Ground-state energy of soft matter on a line with the flat-topped repulsion exp(−(r/2.1)⁶)

Identical classical particles lie on a line at mean density 1, with the pair energy v(r) = exp(−(r/2.1)⁶). They may coincide. Bound e₀, the infimum of the energy per particle e over all periodic configurations, with any cell and any number of particles in it.

Bounds are rounded outwards (lower ones down, upper ones up) after allowing for numerical error, which can move even a round value. Unless stated otherwise, gaps come from the printed bounds.

Poisson summation gives, for any smooth and rapidly falling radial h,
e = [ĥ(0) − h(0)]/2 + ½ Σ n (v − h)(r) + ½ Σ m ĥ(k),
where n is the mean number of partners at distance r, m ≥ 0 is the Bragg intensity at |k| > 0 (1 for each reciprocal vector of a lattice), and transforms use exp(−2πik·x). The first term is Cohn and Kumar's bound if h ≤ v and ĥ ≥ 0. Numerically v̂(0) = 3.896, and v̂ dips to −0.60 at k = 0.35, so h = v isn't allowed. The evenly spaced crystal has its first Bragg shell at 1.000, and putting that at the dip would take (1.000/0.35) = 2.9 particles per site.

The best trial crystal from a wider scan, and four of its rivals, with each pair on a site costing v(0) = 1. Both v and e use the unrounded r, and e covers all shells, with the tail bounded.
crystal | per site | first three r (n) on other sites | v(r) | e, at most
evenly spaced | 3 | 3 (6), 6 (6), 9 (6) | 0.000203, <10⁻¹², <10⁻¹² | 1.0007
evenly spaced | 2 | 2 (4), 4 (4), 6 (4) | 0.474, <10⁻¹², <10⁻¹² | 1.449
evenly spaced | 1 | 1 (2), 2 (2), 3 (2) | 0.988, 0.474, 0.000203 | 1.463
evenly spaced | 4 | 4 (8), 8 (8), 12 (8) | <10⁻¹², <10⁻¹², <10⁻¹² | 1.501
evenly spaced | 5 | 5 (10), 10 (10), 15 (10) | <10⁻¹², <10⁻¹², <10⁻¹² | 2.01
Thick alternating slabs of two crystals do better: evenly spaced with 3 per site (volume 0.89 per particle, e ≤ 1.04391) and evenly spaced with 2 per site (volume 1.28 per particle, e ≤ 0.57512). The lever rule gives them 28/39 and 11/39 of the particles, so e₀ ≤ 0.9117.

A certificate of degree 3. With x = 0.15πr² and y = πk²/0.15, the transform takes x, x², x³ times e⁻ˣ to 0.5 − y, 0.75 − 3y + y², 1.875 − 11.25y + 7.5y² − y³ times 0.15^(−1/2) e⁻ʸ. So
h = (0.9996 + 0.1243x + 0.2463x² − 0.1005x³) e⁻ˣ has
ĥ = 0.15^(−1/2) (1.0580375 + 0.267425y − 0.50745y² + 0.1005y³) e⁻ʸ.
Interval arithmetic proves h ≤ v and ĥ ≥ 0. It's nearly tight at r = 0 (v = 1.000, h = 0.9996), r = 2.62 (v = 0.02302, h = 0.02272) and k = 0.38 (ĥ = 0.00068). With ĥ(0) = 2.7318 it gives e₀ ≥ 0.866.

Higher degrees, verified in the same way, with the best of five widths. Gaps are relative to the upper bound. The shells (uncertified) are the first with a weight over 0.001 in the relaxed optimum, the cheapest n, m ≥ 0 that obey Poisson's formula to that degree. No configuration need have them.
degree | x/πr² | r (n) | k (m) | lower bound | gap | seconds (for that width)
3 | 0.15 | 0 (1.62), 2.622 (5.28) | 0.383 (2.02) | 0.8677 | 4.8% | 0.07
7 | 0.15 | 0 (1.62), 2.619 (5.24), 5.24 (5.24) | 0.382 (2), 0.764 (2) | 0.8703 | 4.5% | 0.1
15 | 0.2 | 0 (1.62), 2.619 (5.24), 5.239 (5.24) | 0.382 (2), 0.764 (2) | 0.8703 | 4.5% | 0.2
Degrees 27 and 41 gave no better verified bound. So 0.8703 ≤ e₀ ≤ 0.9117.

The gap, from unrounded values, shell by shell in the best trial state (within a slab, m is multiplied by its density):
crystal, per site | shell | n or m | share of gap
evenly spaced, 3 | r = 0 | 2 | under 0.1%
evenly spaced, 3 | r = 2.67 | 6 | 2.5%
evenly spaced, 3 | k = 0.375 | 2.25 | under 0.1%
evenly spaced, 3 | k = 0.749 | 2.25 | 4.1%
evenly spaced, 2 | r = 0 | 1 | under 0.1%
evenly spaced, 2 | r = 2.56 | 4 | 1.4%
evenly spaced, 2 | k = 0.391 | 1.56 | under 0.1%
evenly spaced, 2 | k = 0.781 | 1.56 | 1.4%
The density difference between the slabs, which is intensity near k = 0, supplies 89.6%. Farther shells supply 1.0%.

The last h also proves e₀ ≥ 1.3703ρ − 0.5 at every density ρ. If no two particles are closer than r₀, h ≤ v is only needed beyond it, and degree 41 gives e ≥ 0.8728 for r₀ = 0.05, e ≥ 0.8803 for r₀ = 0.1 and e ≥ 0.9215 for r₀ = 0.2. So no configuration that keeps all particles 0.2 apart can reach e₀.

The relaxed optimum ignores that particles are indivisible. Its shells, unrounded, give the count X in a random interval of length 2.6 the variance 0.05, but an integer with that mean has at least 0.24. Averaging (X − 2)(X − 3) ≥ 0 gives Yamada's condition Σ n γ(r) ≥ 4.4, where γ is the overlap of two such windows, which ends at r = 2.6. So h + λγ ≤ v adds 2.2λ to the bound. With λ ≈ 0.15 and a new h of degree 15, 0.8778 ≤ e₀ ≤ 0.9117, which closes 18% of the gap. The first shells move to r (n) = 0 (1.69), 2.692 (5.38), 5.384 (5.38), 8.134 (6.29).